A sum of squares for free fermions on an infinite comb

The c are fermion operators, and n = c†c. The number of particles is free. H is the sum of h over all shifts of the site numbers by multiples of 2. Enclose the ground-state energy per cell, e₀, for
  (a) h = 2n₁ − (c†₁c₂ + c†₁c₃ + h.c.)
  (b) h = n₁ − (2c†₁c₂ + 2c†₁c₃ + h.c.)
  (c) h = 2n₁ − n₂ − (2c†₁c₂ + 2c†₁c₃ + h.c.)

Bounds are rounded outwards (lower ones down, upper ones up). Percentages come from the rounded numbers as printed.

(a) The aim is to write the energy as a constant plus squares A†A, whose means cannot be negative. H is unchanged by complex conjugation and shifts. Average the ground state over the group that these generate, and write ≃ between operators that then have equal means. Then h ≃ 2n₁ − 2c†₁c₂ − 2c†₁c₃. Take
  A₁ = c₁ + 2c₂ − 21c₃ + 9c₄ + 9c₅
    A₁†A₁ = n₁ + 4n₂ + 441n₃ + 81n₄ + 81n₅ + (2c†₁c₂ − 21c†₁c₃ + 9c†₁c₄ + 9c†₁c₅ − 42c†₂c₃ + 18c†₂c₄ + 18c†₂c₅ − 189c†₃c₄ − 189c†₃c₅ + 81c†₄c₅ + h.c.) ≃ 523n₁ + 85n₂ − 374c†₁c₂ − 420c†₁c₃ + 18c†₁c₄ + 18c†₁c₅ + 78c†₂c₃ + 36c†₂c₄ + 36c†₂c₅
  A₂ = 5c†₁ + 9c†₂ + 4c†₃ + 2c†₄ + 2c†₅
    A₂†A₂ = 130 − 25n₁ − 81n₂ − 16n₃ − 4n₄ − 4n₅ − (45c†₁c₂ + 20c†₁c₃ + 10c†₁c₄ + 10c†₁c₅ + 36c†₂c₃ + 18c†₂c₄ + 18c†₂c₅ + 8c†₃c₄ + 8c†₃c₅ + 4c†₄c₅ + h.c.) ≃ 130 − 45n₁ − 85n₂ − 106c†₁c₂ − 56c†₁c₃ − 20c†₁c₄ − 20c†₁c₅ − 80c†₂c₃ − 36c†₂c₄ − 36c†₂c₅
Let W = A₁†A₁ + A₂†A₂, and compare it with the energy term by term:
operator | coefficient in W | in 240h
c†₁c₂ | −374 − 106 = −480 | −480
c†₁c₃ | −420 − 56 = −476 | −480
n₁ | 523 − 45 = 478 | 480
c†₁c₄ | 18 − 20 = −2 | 0
c†₁c₅ | 18 − 20 = −2 | 0
n₂ | 85 − 85 = 0 | 0
c†₂c₃ | 78 − 80 = −2 | 0
c†₂c₄ | 36 − 36 = 0 | 0
c†₂c₅ | 36 − 36 = 0 | 0
1 | 130 | 0
So 240h ≃ W − 130 + 2n₁ − 4c†₁c₃ + 2c†₁c₄ + 2c†₁c₅ + 2c†₂c₃. As ⟨W⟩ ≥ 0 and products of n's have means in [0, 1] and the other terms in [−½, ½], e₀ ≥ (−130 − 2 − 1 − 1 − 1)/240 = −9/16 = −0.5625.

For an upper bound, take the state (unnormalized; a ket lists its sites' occupations, and its own creation operators stand in the order of those sites), repeated every four sites:
  |1100⟩ − |1010⟩ − 3|1001⟩ − 3|0110⟩ − 6|0101⟩ − |0011⟩ on sites 1, 2, 3 and 4, with ⟨c†₁c₂⟩ = ⟨c†₃c₄⟩ = 7/19, ⟨c†₁c₃⟩ = 2/19, ⟨n₁⟩ = ⟨n₃⟩ = 11/57
The blocks are created one after another. Between two of them, hopping has mean 0, and densities are independent. For two cells, this gives −4·(7/19) − 2·(2/19) = −32/19 from the hopping and 4·(11/57) = 44/57 from the site terms. So per cell ⟨h⟩ = −26/57 ≤ −0.4561.

Hence −0.5625 ≤ e₀ ≤ −0.4561, a gap of 13% of the energy that the trial state gains by hopping (0.842 per cell). A ring of 12 sites gives −0.513 (uncertified).

(b) Average as before. Then h ≃ n₁ − 4c†₁c₂ − 4c†₁c₃. Take
  A₁ = c₁ − 3c₃ + 2c₄ + c₅
    A₁†A₁ = n₁ + 9n₃ + 4n₄ + n₅ − (3c†₁c₃ − 2c†₁c₄ − c†₁c₅ + 6c†₃c₄ + 3c†₃c₅ − 2c†₄c₅ + h.c.) ≃ 11n₁ + 4n₂ − 12c†₁c₂ − 12c†₁c₃ + 4c†₁c₄ + 2c†₁c₅ + 4c†₂c₃
  A₂ = c†₁ + 2c†₃ + 2c†₄ + c†₅
    A₂†A₂ = 10 − n₁ − 4n₃ − 4n₄ − n₅ − (2c†₁c₃ + 2c†₁c₄ + c†₁c₅ + 4c†₃c₄ + 2c†₃c₅ + 2c†₄c₅ + h.c.) ≃ 10 − 6n₁ − 4n₂ − 8c†₁c₂ − 8c†₁c₃ − 4c†₁c₄ − 2c†₁c₅ − 4c†₂c₃
Let W = A₁†A₁ + A₂†A₂:
operator | in W | in 5h
c†₁c₂ | −12 − 8 = −20 | −20
c†₁c₃ | −12 − 8 = −20 | −20
n₁ | 11 − 6 = 5 | 5
c†₁c₄ | 4 − 4 = 0 | 0
c†₁c₅ | 2 − 2 = 0 | 0
n₂ | 4 − 4 = 0 | 0
c†₂c₃ | 4 − 4 = 0 | 0
1 | 10 | 0
So 5h ≃ W − 10. As ⟨W⟩ ≥ 0, e₀ ≥ −2.

For an upper bound, take the state, repeated every four sites:
  2|1100⟩ − 3|1010⟩ − 4|1001⟩ − 4|0110⟩ − 4|0101⟩ − 2|0011⟩ on sites 1, 2, 3 and 4, with ⟨c†₁c₂⟩ = ⟨c†₃c₄⟩ = 28/65, ⟨c†₁c₃⟩ = 16/65, ⟨n₁⟩ = ⟨n₃⟩ = 29/65
For two cells, this gives −8·(28/65) − 4·(16/65) = −288/65 from the hopping and 2·(29/65) = 58/65 from the site terms. So per cell ⟨h⟩ = −23/13 ≤ −1.7692.

Hence −2 ≤ e₀ ≤ −1.7692, a gap of 10% of the energy that the trial state gains by hopping (2.215 per cell). A ring of 12 sites gives −1.971.

(c) Average as before. Then h ≃ 2n₁ − n₂ − 4c†₁c₂ − 4c†₁c₃. Take
  A₁ = 7c₁ − 3c₂ − 6c₃ + 2c₄
    A₁†A₁ = 49n₁ + 9n₂ + 36n₃ + 4n₄ − (21c†₁c₂ + 42c†₁c₃ − 14c†₁c₄ − 18c†₂c₃ + 6c†₂c₄ + 12c†₃c₄ + h.c.) ≃ 85n₁ + 13n₂ − 66c†₁c₂ − 84c†₁c₃ + 28c†₁c₄ + 36c†₂c₃ − 12c†₂c₄
  A₂ = 3c₁ − 10c₃ + 4c₄ + 3c₅
    A₂†A₂ = 9n₁ + 100n₃ + 16n₄ + 9n₅ − (30c†₁c₃ − 12c†₁c₄ − 9c†₁c₅ + 40c†₃c₄ + 30c†₃c₅ − 12c†₄c₅ + h.c.) ≃ 118n₁ + 16n₂ − 80c†₁c₂ − 120c†₁c₃ + 24c†₁c₄ + 18c†₁c₅ + 24c†₂c₃
  A₃ = c†₁ + 2c†₃ + 3c†₄ + c†₅
    A₃†A₃ = 15 − n₁ − 4n₃ − 9n₄ − n₅ − (2c†₁c₃ + 3c†₁c₄ + c†₁c₅ + 6c†₃c₄ + 2c†₃c₅ + 3c†₄c₅ + h.c.) ≃ 15 − 6n₁ − 9n₂ − 12c†₁c₂ − 8c†₁c₃ − 6c†₁c₄ − 2c†₁c₅ − 6c†₂c₃
  A₄ = 2c†₁ + 3c†₂ − c†₄
    A₄†A₄ = 14 − 4n₁ − 9n₂ − n₄ − (6c†₁c₂ − 2c†₁c₄ − 3c†₂c₄ + h.c.) ≃ 14 − 4n₁ − 10n₂ − 12c†₁c₂ + 4c†₁c₄ + 6c†₂c₄
Let W = 2A₁†A₁ + 3A₂†A₂ + 24A₃†A₃ + 4A₄†A₄:
operator | in W | in 180h
c†₁c₂ | 2·(−66) + 3·(−80) + 24·(−12) + 4·(−12) = −708 | −720
c†₁c₃ | 2·(−84) + 3·(−120) + 24·(−8) = −720 | −720
n₁ | 2·85 + 3·118 + 24·(−6) + 4·(−4) = 364 | 360
n₂ | 2·13 + 3·16 + 24·(−9) + 4·(−10) = −182 | −180
c†₁c₄ | 2·28 + 3·24 + 24·(−6) + 4·4 = 0 | 0
c†₂c₃ | 2·36 + 3·24 + 24·(−6) = 0 | 0
c†₂c₄ | 2·(−12) + 4·6 = 0 | 0
c†₁c₅ | 3·18 + 24·(−2) = 6 | 0
1 | 24·15 + 4·14 = 416 | 0
So 180h ≃ W − 416 − 4n₁ + 2n₂ − 12c†₁c₂ − 6c†₁c₅. Thus e₀ ≥ (−416 − 4 − 6 − 3)/180 = −143/60 ≥ −2.3834.

For an upper bound, take the state, repeated every four sites:
  2|1100⟩ − 2|1010⟩ − 4|1001⟩ − 4|0110⟩ − 7|0101⟩ − 2|0011⟩ on sites 1, 2, 3 and 4, with ⟨c†₁c₂⟩ = ⟨c†₃c₄⟩ = 12/31, ⟨c†₁c₃⟩ = 16/93, ⟨n₁⟩ = ⟨n₃⟩ = 8/31, ⟨n₂⟩ = ⟨n₄⟩ = 23/31
For two cells, this gives −8·(12/31) − 4·(16/93) = −352/93 from the hopping and 4·(8/31) − 2·(23/31) = −14/31 from the site terms. So per cell ⟨h⟩ = −197/93 ≤ −2.1182.

Hence −2.3834 ≤ e₀ ≤ −2.1182, a gap of 14% of the energy that the trial state gains by hopping (1.892 per cell). A ring of 12 sites gives −2.270.